Ground-space overlaps and the gap of a 5-state chain with a matrix-product ground state

On an infinite chain with the states |0⟩, |1⟩, |2⟩, |3⟩, |4⟩, Ω has amplitudes ⋯A(s₁)A(s₂)⋯, where
A(0) = [[0,0,2], [1,0,0], [0,1,0]]
A(1) = [[0,0,0], [0,0,1], [1,0,0]]
A(2) = [[2,0,0], [0,0,0], [0,0,0]]
A(3) = [[0,0,0], [0,2,0], [0,0,1]]
A(4) = [[0,1,0], [0,0,0], [0,0,0]]
In H = Σhᵢ, each h projects 2 adjacent sites on the kernel of their density matrix in Ω. Bound the bulk gap Δ.

All bounds are rounded outwards (lower ones down, upper ones up). Percentages come from the printed bounds.

The entries of A(s₁)A(s₂) give the 2-site states that occur in Ω:
(1,1): 2|01⟩ + 4|22⟩ + |40⟩
(1,2): 2|00⟩ + 2|24⟩ + 2|43⟩
(1,3): 2|03⟩ + 4|20⟩ + |41⟩
(2,1): 2|02⟩ + |11⟩ + 2|30⟩
(2,2): |04⟩ + |10⟩ + 4|33⟩
(2,3): 2|00⟩ + |13⟩ + 2|31⟩
(3,1): |00⟩ + 2|12⟩ + |31⟩
(3,2): 2|03⟩ + |14⟩ + |30⟩
(3,3): |01⟩ + 2|10⟩ + |33⟩
They span 9 of 25 dimensions. Products of length 2 span all 3×3 matrices and 3 sites have exactly 9 zero-energy states. So on any longer stretch those differ only by their end indices, and Ω is the infinite chain's only one.

Lower bounds. Let εₘ be the least nonzero level of m consecutive terms with open ends. Terms more than 1 apart commute, so their products are ≥ 0, and ‖h‖ ≤ 1. Squaring the block and adding its translates, as Knabe did, then gives Δ ≥ (mεₘ − 1)/(m − 1), which no length below makes positive. A semidefinite program also finds a γ for which H² − γH splits into positive m-term pieces and positive distant products, so Δ ≥ γ.
m | largest matrix | εₘ ≥ | unknowns in the program | γ | seconds
2 | 39 | 0.0603 | 28 | fails (≈ −0.62) | 0.06
3 | 204 | 0.0817 | 1936 | 0.0225 | 5

The transfer map E(X) = ΣA(s)XA(s)ᵀ is [[4,1,4], [1,4,1], [1,1,1]] on X₁₁,X₂₂,X₃₃ and [[0,0,2], [1,2,1], [0,2,0]] on X₁₂,X₂₃,X₃₁ (likewise transposed). From x(x − 3)(x − 6)(x³ − 2x² − 2x − 4)² = 0 its top eigenvalue is λ = 6, with left eigenvector L = diag(1, 1, 1) and right R = diag(3, 2, 1). The next in modulus is 3.074, so the correlation length is 1.50.

Inner products of n-site ground states are entries of Eⁿ, here block by block:
E²: [[21,12,21], [9,18,9], [6,6,6]]; [[0,4,0], [2,6,4], [2,4,2]]
E³: [[117,90,117], [63,90,63], [36,36,36]]; [[4,8,4], [6,20,10], [4,12,8]]
They fix δ = ‖G_XY G_YZ − G_XYZ‖, where G projects on the zero-energy states of adjacent stretches X, Y, Z. Following Fannes, Nachtergaele and Werner, cover the chain by blocks XY of m terms, s = |X| = |Z| sites apart. Each is at least εₘ(1 − G), and those projectors add up to an operator with gap at least 1 − 2δ. Averaging over the s placements gives Δ ≥ (s/m)εₘ(1 − 2δ):
2+1+2 sites: δ ≤ 0.724, no bound
2+2+2 sites: δ ≤ 0.334, Δ ≥ (2/3)·0.0817·0.332 ≥ 0.0180
Nachtergaele's martingale method instead sorts an excitation by the leftmost site Z at which it leaves the ground space. If YZ has n sites and m terms, X is infinite and δ√n < 1, then Δ ≥ εₘ(1 − δ√n)²/m:
∞+2+1 sites: δ ≤ 0.345, δ√3 ≤ 0.598, Δ ≥ 0.0603·0.402²/2 ≥ 0.00487
∞+3+1 sites: δ ≤ 0.172, δ√4 ≤ 0.344, Δ ≥ 0.0817·0.656²/3 ≥ 0.0117

One site has density matrix [[9,0,0,0,0], [0,4,0,0,0], [0,0,12,0,0], [0,0,0,9,0], [0,0,0,0,2]]/36. A single mode Σₓe^(ikx)(Oₓ − ⟨O⟩)Ω is orthogonal to Ω, so Δ is at most its energy f/S, where f and S are the Fourier sums over all x of ⟨O₀†HOₓ⟩ and of the connected Cₓ = ⟨O₀†Oₓ⟩. The 9 best distinct bounds from the |s⟩⟨t|, with k the best multiple of π/2 or π/3 for each O:
O | ⟨O⟩ | C₀, C₁, C₂ | f | k | S | Δ ≤
|0⟩⟨1| | 0 | 1/9, 1/108, 1/216 | 0.1085 − 0.02712 cos k | 0 | 11/72 | 0.533
|0⟩⟨2| | 0 | 1/3, 0, 0 | 0.2423 − (128/4077) cos k | 0 | 17/48 | 0.596
|0⟩⟨3| | 0 | 1/4, 1/54, 1/72 | 0.224 − 0.0479 cos k | 0 | 25/72 | 0.508
|0⟩⟨4| | 0 | 1/18, 0, 1/324 | 0.02903 − 0.009157 cos k | 0 | 5/72 | 0.287
|1⟩⟨3| | 0 | 1/4, 1/108, 1/216 | 0.31536 − 0.072449 cos k | 0 | 55/192 | 0.848
|2⟩⟨2| | 1/3 | 2/9, 1/9, 1/27 | 0.1515 + (4/45) cos k | 0 | 16/27 | 0.406
|3⟩⟨0| | 0 | 1/4, 1/54, 1/72 | 0.261 − 0.0179 cos k | 0 | 25/72 | 0.701
|3⟩⟨1| | 0 | 1/9, 1/108, 1/216 | 0.11816 − 0.0088301 cos k | 0 | 85/576 | 0.741
|3⟩⟨3| | 1/4 | 3/16, 13/144, 5/108 | 0.113 + 0.0135 cos k | 0 | 239/432 | 0.229
Optimizing a plane wave of one tensor that replaces the A's on 1, 2, 3 sites (36, 180, 900 parameters, 7 s) gives Δ ≤ 0.101, 0.0813, 0.0789 at k = 0.

So 0.0225 ≤ Δ ≤ 0.0789, a width of 71% of the upper bound. Overlapping blocks reach 23% of the upper bound, and the martingale method 15%.